Closed-form bounds for a C₂₁H₁₅ radical with four hexagons in the Hubbard model

The molecule is C₂₁H₁₅, with the SMILES [CH2]C=C1C=C2C(=CC3=CC=CC4=CC=CC2=C43)C=C1C=C. Its 21 carbons, numbered in that order, have one π orbital each, and the 24 bonds are 1–2–…–17, 18–19–20–21, 3–19, 5–16, 6–18, 8–17 and 12–17. The Hamiltonian is H = −t Σ hᵢⱼ + U Σ nᵢ↑nᵢ↓, where hᵢⱼ = Σσ (c†ᵢσ cⱼσ + h.c.) hops along a bond. Here t = 1 and U = 1, so energies are in units of t.

We bracket E₀, the lowest energy of this finite lattice model with 21 π electrons, from the bond graph and its spectrum. Working figures are rounded, while bounds come from interval arithmetic.

Bounds are rounded outwards (lower ones down, upper ones up), and working figures to the nearest. Gaps and percentages come from the printed bounds, and a percentage after “at least” is rounded down.

The graph is bipartite, with the 11 atoms 1, 3, 5, 7, 9, 11, 13, 15, 17, 18 and 20 on one sublattice and 10 on the other, so by Lieb's theorem the ground state has spin 1/2. Its adjacency matrix A has one zero eigenvalue, and the others are ±x, where y = x² solves y¹⁰ − 24y⁹ + 241y⁸ − … + 155 = 0. So x = 2.5413, 2.2185, 1.7597, 1.7562, 1.4329, 1.1932, 1.0914, 1, 0.6546 and 0.5850. Dropping the repulsion gives E₀ ≥ −2Σx ≥ −28.466.

At half filling the repulsion equals 0.5Σ(nᵢ − 1)². Give each atom all of its repulsion and half of each hop. Its d neighbours act as one orbital with hopping √d/2, so that star's lowest energy is 0.25 − √(0.0625 + d). With two of degree 1, 11 of degree 2 and eight of degree 3, E₀ ≥ −2×0.7808 − 11×1.1862 − 8×1.5000 = −26.6098.

Langer and Mattis's bound splits H − 5.25 by spin, into two copies of Tσ + 0.25Σsᵢ(nᵢσ − ½), where Tσ is one spin's hopping and sᵢ = 2nᵢ,−σ − 1 = ±1 is conserved. With s the diagonal matrix of those signs, each is at least −½tr√(A² + 0.0625 − 0.25(As + sA)). Changing sign on one sublattice reverses only the last term, so by concavity it can be dropped:
E₀ ≥ 5.25 − tr√(A² + 0.0625) ≈ 5.25 − 2(2.5536 + 2.2325 + 1.7774 + 1.7739 + 1.4545 + 1.2191 + 1.1197 + 1.0308 + 0.7007 + 0.6362) − 0.25 = −23.9968, and the certified bound is E₀ ≥ −23.997.

Counting closed walks avoids the eigenvalues. From tr A² = 48, Jensen's inequality gives E₀ ≥ 5.25 − 21√(16/7 + 0.0625) ≥ −26.931. The graph has 24 bonds, 35 two-bond paths, 52 three-bond paths, eight three-armed stars and four 6-cycles, so tr A⁴ = 2×24 + 4×35 = 188 and tr A⁶ = 2×24 + 12×35 + 6×52 + 12×8 + 12×4 = 924. The Gauss rule with these moments of y = x² has nodes at the roots of 411y² − 2595y + 2252, 1.0387 and 5.2752, with weights 14.8186 and 6.1814. It can only overestimate √(y + 0.0625), whose fourth derivative is negative, so E₀ ≥ −24.582, which recovers 80% of the 2.934 that Jensen lost.

For upper bounds, let the two spins fill the negative levels of −A with opposite staggered potentials ±Δ. At Δ = 0.05, with ω = √(x² + Δ²), each eigenvalue ±x contributes −x²/ω to the hopping energy and Δ/ω to the total staggered moment.

x | eigenvalues | ω | x²/ω | Δ/ω
2.5413 | 2 | 2.5418 | 2.5408 | 0.0197
2.2185 | 2 | 2.2191 | 2.2179 | 0.0225
1.7597 | 2 | 1.7604 | 1.7590 | 0.0284
1.7562 | 2 | 1.7569 | 1.7555 | 0.0285
1.4329 | 2 | 1.4338 | 1.4320 | 0.0349
1.1932 | 2 | 1.1942 | 1.1922 | 0.0419
1.0914 | 2 | 1.0925 | 1.0903 | 0.0458
1.0000 | 2 | 1.0012 | 0.9988 | 0.0499
0.6546 | 2 | 0.6565 | 0.6527 | 0.0762
0.5850 | 2 | 0.5871 | 0.5829 | 0.0852
0.0000 | 1 | 0.0500 | 0.0000 | 1.0000

The hopping energy is −28.4442, and the moment per atom is m = 0.08886. Each atom's double occupancy is (1 − mᵢ²)/4, and uneven moments only lower the total, so this spin-density wave's repulsion is at most 5.25(1 − m²) ≈ 5.2085, and E₀ ≤ −23.235. A self-consistent unrestricted determinant reaches −23.260, with |n↑ − n↓| = 0.29 (7), 0.21 (9), 0.20 (11), 0.13 (13, 15), 0.08 (1, 18), 0.07 (3, 5), 0.05 (10), 0.04 (8), 0.03 (4, 6, 12, 14, 16), 0.02 (2, 17, 19, 21) and 0.01 (20) on the atoms in brackets.

A product of singlets puts the six-electron ground state on the hexagons {3, 4, 5, 6, 18, 19} and {8, 9, 10, 11, 12, 17} (at most −6.6011 each) and the two-electron one on 1–2, 13–14, 15–16 and 20–21 (0.5 − √4.25 = −1.5616 each), and leaves one electron on atom 7. The other eight bonds average to zero, so E₀ ≤ −19.448.

With the unrestricted determinant, −23.997 ≤ E₀ ≤ −23.260, a gap of 3.2% of that state's binding energy from separate atoms. A matrix-product state of bond dimension 200 reaches −23.596, so at least 45% of that gap is on the upper side. The ground state is also a trial state at any other U′, with energy E₀ + (U′ − 1)D, where D = Σ⟨nᵢ↑nᵢ↓⟩. Langer and Mattis's bound is −28.466 at U′ = 0 and −20.486 at U′ = 2, so (−20.486 + 23.596)/1 ≤ D ≤ (−23.596 + 28.466)/1. The mean double occupancy D/21 therefore lies between 0.148 and 0.232.